Delsarte–Yudin and Cohn–Woo three-point bounds for 47 particles on the sphere S⁴ with the Riesz repulsion 1/r⁵

N = 47 classical particles lie on the unit sphere in ℝ⁵, and r is the chord between two. The energy E sums 1/r⁵ over all 1081 pairs, and E₀ is its minimum.

Bounds are rounded outwards (lower ones down, upper ones up). The percentages that pairs and triples leave or close come from the printed bounds, and shares of the slack are rounded so that they add up.

With t = x·y = 1 − r²/2, a pair has f(t) = 1/(2 − 2t)^(5/2). The zonal polynomials of S⁴ are P₁ = t, P₂ = (5t² − 1)/4, P₃ = (7t³ − 3t)/4, P₄ = (21t⁴ − 14t² + 1)/8, P₅ = (33t⁵ − 30t³ + 5t)/8, P₆ = (429t⁶ − 495t⁴ + 135t² − 5)/64, … By the addition theorem, each structure factor S_k = 1 + (2/47) Σ_pairs P_k(t) is a sum of squares. For h = Σ c_k P_k,
E = 1104.5 c₀ − 23.5 h(1) + Σ_pairs (f − h) + 23.5 Σ_(k≥1) c_k S_k,
so E₀ ≥ 1104.5 c₀ − 23.5 h(1) if h ≤ f and c₁, c₂, … ≥ 0.

Where should h touch f? The uniform moments are ⟨t^j⟩ = 0, 1/5, 0, 3/35, 0, 1/21, … If S₁ to S_m vanished, a particle's 46 partners would have Σ t^j = 47⟨t^j⟩ − 1 = −1, 42/5, −1, 106/35, −1, 26/21, … up to j = m. Rule m, the Gauss or Radau quadrature for these sums, puts w partners at each root t of a polynomial. As f's derivatives are nonnegative, its Hermite interpolant there is an h ≤ f. Each has c_k ≥ 0, and proves E₀ ≥ 23.5 Σ w f. The last column is the rule's own 1 + Σ w P_(m+1)(t), which no real configuration can make negative. All entries are calculated from the unrounded t and w.
m | polynomial | t (w) | f(t) | lower bound | S_(m+1)
1 | 46t + 1 | −0.022 (46) | 0.1675 | 181 | −10
2 | (t + 1)(225t − 37) | −1 (7.35), 0.164 (38.65) | 0.03125, 0.2770 | 256 | −11
3 | 205t² + 20t − 37 | −0.476 (21.55), 0.379 (24.45) | 0.06674, 0.5813 | 367.8 | −3.7
4 | (t + 1)(259t² − 34t − 37) | −1 (1.98), −0.318 (24.49), 0.449 (19.52) | 0.03125, 0.08864, 0.7853 | 412.8 | −2.9
5 | 189t³ + 70t² − 61t − 10 | −0.717 (7.76), −0.149 (22.33), 0.496 (15.91) | 0.04573, 0.1250, 0.9794 | 440.1 | 0.38
At m = 6 the rule needs w = −0.56 at t = −1. Rule 5 has S₇ = 4.0, S₈ = 1.6, S₉ = −1.3, S₁₀ = 0.90, S₁₁ = 1.4. Imposing S_k ≥ 0 up to k = 20 gives 443.26.

For an explicit h of degree 5, round the nodes to −0.7, −0.7, −0.1, −0.1, 0.5, 0.5 (doubled where h is tangent). Calculated unrounded and shown to 4 decimals, f's divided differences are
order 0: 0.0469, 0.0469, 0.1393, 0.1393, 1, 1
order 1: 0.069, 0.154, 0.3166, 1.4345, 5
order 2: 0.1416, 0.271, 1.8632, 5.9425
order 3: 0.2156, 1.3268, 6.7988
order 4: 0.926, 4.56
order 5: 3.0284
h = 0.0469 + 0.069(t + 0.7) + 0.1416(t + 0.7)² + 0.2156(t + 0.7)²(t + 0.1) + 0.926(t + 0.7)²(t + 0.1)² + 3.0284(t + 0.7)²(t + 0.1)²(t − 0.5)
= 0.1723 + 0.3521t + 0.3455t² + 1.6366t³ + 4.2572t⁴ + 3.0284t⁵
= 0.6063 + 1.7746 P₁ + 2.5469 P₂ + 2.5084 P₃ + 1.6218 P₄ + 0.7341 P₅.
Here f − h = (t + 0.7)²(t + 0.1)²(t − 0.5)² f⁽⁶⁾(ξ)/720 ≥ 0, h(1) = 9.792 and E₀ ≥ 439.

Could real particles follow rule 5? Call its shells A, B, C. The polynomials ℓ_a = Σ ℓ_ak P_k that are 1 on shell a and 0 on the others are 0.183 − 0.503 P₁ + 1.1595 P₂, 0.4248 − 0.6046 P₁ − 2.1825 P₂, 0.3922 + 1.1076 P₁ + 1.023 P₂. Sums of their products would be uniform averages, so a pair in shell c, at t, would carry 47 Σ ℓ_ak ℓ_bk P_k(t)/n_k − ℓ_a(1)δ_bc − ℓ_b(1)δ_ac triangles with the other sides a and b, where n_k = 1, 5, 14 counts harmonics. The table uses the unrounded t and ℓ, and takes each triangle on one of its sides.
ab on c | Gram determinant | count
AA on A | −1.283 | −0.036
AB on A | −0.205 | 0.623
AC on A | 0.235 | 6.174
BB on A | 0.409 | 12.307
BC on A | 0.323 | 9.399
CC on A | −0.359 | 0.338
BB on B | 0.927 | 9.14
BC on B | 0.732 | 7.911
CC on B | 0.413 | 4.733
CC on C | 0.506 | 8.104
The count is negative for AA on A. The count is positive, although a negative determinant forbids the triangle, for AB on A and CC on A.

For three distinct particles x, y, z let u = x·y, v = x·z, p = y·z − uv and q = (1 − u²)(1 − v²). The zonal polynomials of the azimuths about x become Q₀ = 1, Q₁ = p, Q₂ = (4p² − q)/3, Q₃ = 2p³ − pq, Q₄ = (16p⁴ − 12p²q + q²)/5, Q₅ = (16p⁵ − 16p³q + 3pq²)/3, … Averaged over triples, M_k[i, j] = 45⟨u^i v^j Q_k⟩ + ⟨u^(i+j) (1 − u²)^k⟩ is positive semidefinite, by the same addition theorem, and the Gram determinant requires q ≥ p². A semidefinite program adds this up to total degree D, and interval arithmetic verifies its bound.
D | moments | nearest shells t (w) with w > 0.06, uncertified | lower bound | seconds
10 | 66 | −0.77 (5.1), −0.43 (7.4), −0.08 (18.3), 0.5 (15.2) | no gain | 0.8
12 | 101 | −0.76 (5.3), −0.42 (7.4), −0.18 (1.5), −0.07 (16.6), 0.5 (15.2) | 443.38 | 1.0
14 | 146 | …, −0.35 (7), −0.07 (15.8), 0.14 (0.7), 0.5 (13.7), 0.53 (1.4) | 443.98 | 3.6
16 | 203 | …, −0.41 (6.6), −0.17 (9.1), −0.01 (9.5), 0.22 (0.4), 0.51 (14.8) | 444.85 | 34

The best of 1000 numerical descents has, numerically, 9 kinds of site, with t from −0.946 to 0.596. Its verified energy gives 444.85 ≤ E₀ ≤ 453.24. Pairs alone leave 2.2% of the upper bound. Triples close 0% of that at D = 10, 1.2% at D = 12, 7.2% at D = 14 and 15.9% at D = 16, leaving 1.9%.

At D = 16 the gain over pairs (uncertified) falls to 94% without q ≥ p², 94% without M₀, 28% without M₁, 32% without M₂, 30% without M₃, 74% without M₄ and 54% without M₅. These tests don't cover the other constraints. S₁ to S₉ are 0, 0.00021, 0, 0.0050, 0, 0.87, 3.1, 1.3, 0.18 in the relaxed optimum (where 0 means under 10⁻⁴) and 4.6×10⁻⁷, 0.0017, 0.00096, 0.015, 0.040, 1.3, 2.5, 1.2, 0.60 in the trial. On the trial, the certificate's slack comes from penalized triangles (30%), M₅ (20%), M₂ (15%), M₄ (13%), M₃ (9%), M₆ (7%) and smaller terms (6%). No pair's slack can exceed the gap, so interval bounds on it show that a ground state has every r ≥ 0.5.